Is there a bond in the 2pσ state of FH⁹⁺?

An electron in ℝ³ has H = −½Δ − 9/r_A − 1/r_B in atomic units, with A and B fixed R apart. In ξ = (r_A+r_B)/R and η = (r_B−r_A)/R, the level that becomes 2p in the united atom, 2pσ, has axial angular momentum m = 0, no node in ξ and one node in η. With its energy E(R), does W = E + 9/R have a well, or dip under its limit at infinite R?

Bounds are rounded outwards (lower ones down, upper ones up), with distances after "good to" rounded up. The percentage and the limit on t come from the printed numbers, and are rounded down.

1sσ and 2pσ never cross, so at large R they end at −81/2 (n = 1 on A) and −81/8 (n = 2 on A), 2pσ with parabolic numbers n₁ = 0, n₂ = 1. There W ≈ −81/8 + 8/R − 1/(3R²) − 2/(27R³) (uncertified), which repels at long range through the charges 1 and 8 of the fragments.

With E = −2p²/R², 2r_Ar_B(H−E) is the sum of X = −∂(ξ²−1)∂ + p²(ξ²−1) − 10Rξ on ξ > 1 and Y = −∂(1−η²)∂ + p²(1−η²) − 8Rη on |η| < 1. X's lowest eigenvalue α and Y's second β grow with p and cancel at the level, so 2pσ lies above a trial energy exactly when α + β > 0 there. On Laguerre and Legendre series, X and Y are diagonal plus a sum of squares. Dropping the squares beyond a cut gives exact floors under α and β, and zeroing the coefficients beyond it gives ceilings. At R = 0.85, cuts at N Laguerre and L Legendre terms give:
N | L | W ≥ | W ≤ | above −81/8?
2 | 3 | −4.69 | 0.01 | yes
2 | 5 | −1.69 | −1.25 | yes
2 | 7 | −1.29 | −1.28 | yes

By the virial theorem the product RE falls as R grows, with slope −⟨−½Δ⟩. So a floor under E at R keeps W ≥ −81/8 inwards as far as (RE + 9)/(−81/8). From R = 10:
E(10) ≥ −10.23, so RW ≥ 10×(−10.23) + 9 = −93.3, good to 9.22.
E(9.22) ≥ −10.24, so RW ≥ 9.22×(−10.24) + 9 = −85.4128, good to 8.44.
E(8.44) ≥ −10.25, so RW ≥ 8.44×(−10.25) + 9 = −77.51, good to 7.66.
E(7.66) ≥ −10.3, so RW ≥ 7.66×(−10.3) + 9 = −69.898, good to 6.91.
E(6.91) ≥ −10.3, so RW ≥ 6.91×(−10.3) + 9 = −62.173, good to 6.15.
E(6.15) ≥ −10.3, so RW ≥ 6.15×(−10.3) + 9 = −54.345, good to 5.37.
E(5.37) ≥ −10.4, so RW ≥ 5.37×(−10.4) + 9 = −46.848, good to 4.63.
E(4.63) ≥ −10.4, so RW ≥ 4.63×(−10.4) + 9 = −39.152, good to 3.87.
E(3.87) ≥ −10.5, so RW ≥ 3.87×(−10.5) + 9 = −31.635, good to 3.13.
E(3.13) ≥ −10.5, so RW ≥ 3.13×(−10.5) + 9 = −23.865, good to 2.36.
E(2.36) ≥ −10.7, so RW ≥ 2.36×(−10.7) + 9 = −16.252, good to 1.61.
E(1.61) ≥ −10.9, so RW ≥ 1.61×(−10.9) + 9 = −8.549, good to 0.85.
E(0.85) ≥ −11.9, so RW ≥ 0.85×(−11.9) + 9 = −1.115, good to 0.12.
E(0.12) ≥ −12.7, so RW ≥ 0.12×(−12.7) + 9 = 7.476, which isn't negative.
These 14 steps (60 ms) prove W ≥ −81/8 for all R ≤ 10. They exclude neither a well above −81/8 nor one beyond 10. The 8/R alone would allow steps of 8/(81/8) ≈ 0.79; the first is 0.78, and the shortest but the last 0.73.

At R = 0.85, E ≤ −11.871 lies at least 1.74 under −81/8, which is at least 16.4% of the repulsion 9/0.85. Multiplying both charges by t and dividing R by t multiplies E by t² and the repulsion by t³, so 2pσ would dip under its limit for t < 0.164.